Weighted clusters for the SU(3) Heisenberg model on the pendant-spin square-kagome lattice, J = (1, 1, 1, 1)

SU(3) spins, each with three colours, sit on the infinite square-kagome lattice with one extra site hanging from every site. Its 2D cell has twelve sites (A1, A2, B1 to B4, C1, C2, D1 to D4), and B3(0,−1) is B3 shifted by (0,−1) cells. Each cell's 18 bonds form four symmetry classes:
class 1, J₁ = 1: A1–B1, A1–B2, A1–B3(0,−1), A1–B4(0,−1), A2–B1(−1,0), A2–B2, A2–B3(−1,0), A2–B4 (making a connected net)
class 2, J₂ = 1: B1–B2, B1–B3, B2–B4, B3–B4 (making squares)
class 3, J₃ = 1: A1–C2, A2–C1 (to the pendant sites, making dimers)
class 4, J₄ = 1: B1–D1, B2–D3, B3–D4, B4–D2 (to the pendant sites, making dimers)
H = Σ J Pᵢⱼ counts each bond once. Pᵢⱼ swaps two sites' colours. Bound the ground-state energy per site, e.

Bounds are rounded outwards (lower ones down, upper ones up). Unless stated otherwise, gaps and percentages come from the printed numbers.

Let p₁, p₂, p₃, p₄ be the means of ⟨P⟩ over each class. Then e = (2/3)p₁ + (1/3)p₂ + (1/6)p₃ + (1/3)p₄. The contents of Young diagrams with at most three rows show p₃ ≥ −1 on a bond, p₄ ≥ −1 on a bond, 4p₁ + p₃ ≥ −2 on a five-arm star (A1, B1, B2, C2, B3(0,−1), B4(0,−1)) and 2p₁ + 2p₂ + p₄ ≥ −2 on a five-arm star (B1, A1, B2, B3, D1, A2(1,0)). Multiplying by 1/12, 1/6, 1/12 and 1/6 and summing gives e ≥ −0.7500.

Any state bounds e from above. These repeat a unit along the given cell vectors, perhaps with commuting or disjoint gates on top, so that interval arithmetic can evaluate them on the infinite lattice.
optimized unit | repeated by | e ≤
twelve unentangled spins | (1,0) (0,1) | 10⁻⁶
two 10-site and four 1-site clusters | (1,1) (1,−1) | −0.3845
two 10-site and four 1-site clusters joined by four 3-site and three 2-site gates | (1,1) (1,−1) | −0.4604

For Anderson's cluster bound, spread one cell's total couplings, 8 for p₁, 4 for p₂, 2 for p₃ and 4 for p₄, over the matching terms in a cluster, to make an operator W. Averaged over its symmetry copies, ⟨W⟩ = 12e in the ground state, so e ≥ λ/12 for its lowest eigenvalue λ. The weights can be tuned, and other terms added with weights that cancel over equivalent places, since neither changes that average. These are four of 22 clusters tried with tuned weights, each the best trade-off of bound and simplicity in its size range, except III, picked as a weaker contrast:
I, a class-1 bond with five of its seven neighbours: A1, B1, B2, B3, A2(1,0), C2, D1
II, a class-1 bond with its seven neighbours: A1, B1, B2, B3, A2(1,0), B3(0,−1), B4(0,−1), C2, D1
III, B1 with four of its five neighbours and four further sites: B1, B2, B3, A1, A2(1,0), D3, D4, C2, C1(1,0)
IV, a class-1 bond with its seven neighbours and two further sites: A1, B1, B2, B3, A2(1,0), B3(0,−1), B4(0,−1), C2, D1, B4, A2

The table has certified lower bounds on e, with the number of free weights in brackets. The gap is from a row's best bound to the best trial state's energy, relative to 0.9604, that state's depth below the infinite-temperature energy 0.5.
cluster | sites | bonds by class | equal weights | tuned weights | added pair terms | added three-site terms | gap | seconds
I | 7 | 4+2+1+1 | −0.8660 | −0.6849 (4) | −0.6693 (8) | −0.6667 (17) | 21% | 0.5
II | 9 | 6+3+1+1 | −0.8362 | −0.6410 (7) | −0.6245 (15) | −0.6158 (35) | 16% | 2
III | 9 | 4+2+2+2 | −0.8095 | −0.8035 (1) | −0.8002 (2) | −0.7994 (3) | 35% | 0.6
IV | 11 | 8+5+1+1 | −0.8909 | −0.6391 (11) | −0.6183 (31) | not run | 16% | 18
On II, tuned weights close 52% of the gap from −0.8362, added pair terms 4.4% and added three-site terms 2.3%. The 7 sites of I beat the 9 of III by 0.1327.

Number the sites of II from 1 to 9. Each row's terms share its weight evenly.
for | terms | equal weight | mean in a ground state of that W | tuned weight
p₁ | 1–2 | 4/3 | 0.201 | 3.612
p₁ | 1–3 | 4/3 | −0.305 | 0.863
p₁ | 1–6 | 4/3 | −0.488 | 0.648
p₁ | 1–7 | 4/3 | −0.488 | 0.648
p₁ | 2–5 | 4/3 | −0.149 | 1.914
p₁ | 4–5 | 4/3 | −1.000 | 0.315
p₂ | 2–3 | 4/3 | −0.576 | 1.885
p₂ | 2–4 | 4/3 | −0.149 | 1.923
p₂ | 6–7 | 4/3 | −1.000 | 0.192
p₃ | 1–8 | 2 | −0.627 | 2
p₄ | 2–9 | 4 | −0.877 | 4
Equal weights let p₁ be −1.000 on 4–5 but 0.201 on the equivalent 1–2. Tuning gives these two terms the weights 0.32 and 3.6, and both means become −0.232 in a mixture of the tuned W's lowest states. For the Young diagrams [3,3,3], [4,3,2], [5,2,2], [5,3,1], [6,2,1], W's lowest levels are −7.6915, −7.6906, −7.6903, −7.1417, −7.0416, and no other sector goes below the least of them. With these rounded weights, interval Cholesky factorization proves W ≥ −7.6916, so e ≥ −0.6410.

That optimum still tells apart operators that the lattice makes equivalent. Added terms equalize the sets (a), (b) and (c) in turn, each the best of up to four tried, using five of the eight further free weights.
set | added terms | mean just before its turn | weight
(a) | P on 2–8 | 0.562 | 0.389
(a) | P on 3–8 | 0.008 | 0.007
(a) | P on 6–8 | 0.075 | −0.198
(a) | P on 7–8 | 0.075 | −0.198
(b) | P on 1–9 | 0.465 | 0.281
(b) | P on 5–9 | 0.184 | −0.281
(c) | P on 3–9 | 0.084 | 0.175
(c) | P on 4–9 | −0.173 | −0.175
The eleven earlier weights are now 3.29, 1.153, 0.63, 0.63, 2.18, 0.117, 2.029, 1.917, 0.054, 2, 4. With this rounding, W ≥ −7.5139, so e ≥ −0.6262, a gain of 0.0148. With unrounded weights, the three steps bring 77%, 9% and 14% of the gain. The table's −0.6245 comes from a separate certificate, with all 15 free weights tuned to seven decimals.

The best lower bound is the table's entry for II with added three-site terms, whose certificate isn't printed. So −0.6158 ≤ e ≤ −0.4604, which is 0.4604 to 0.6158 below the unentangled state's 0.
uncertified mean | optimum of cluster II | best trial state | difference × coefficient in e
p₁ | −0.2616 | −0.0677 | 0.1293
p₂ | −0.3101 | −0.3876 | −0.0258
p₃ | −0.6660 | −0.6749 | −0.0015
p₄ | −0.6810 | −0.5209 | 0.0534
The last column adds up to 0.1554, which is cluster II's gap.

Retuning cluster II, without added terms, at other values of J₃ gives these bounds, beside its uncertified means:
J₃ | e ≥ | p₁ | p₂ | p₃ | p₄
0.25 | −0.5729 | −0.43 | −0.17 | −0.10 | −0.67
0.5 | −0.5868 | −0.35 | −0.26 | −0.49 | −0.68
0.75 | −0.6107 | −0.28 | −0.29 | −0.67 | −0.72
1.25 | −0.6744 | −0.18 | −0.36 | −0.84 | −0.78
1.5 | −0.7102 | −0.15 | −0.37 | −0.88 | −0.80
2 | −0.7847 | −0.13 | −0.37 | −0.91 | −0.82
Used as a trial state at another J₃, the original ground state has energy e + ((1/6)p₃)(J₃ − 1), which can't be below that row's bound. Since e ≤ −0.4604, J₃ = 0.25 gives p₃ ≤ (−0.5729 + 0.4604)/(−0.125) ≤ 0.900.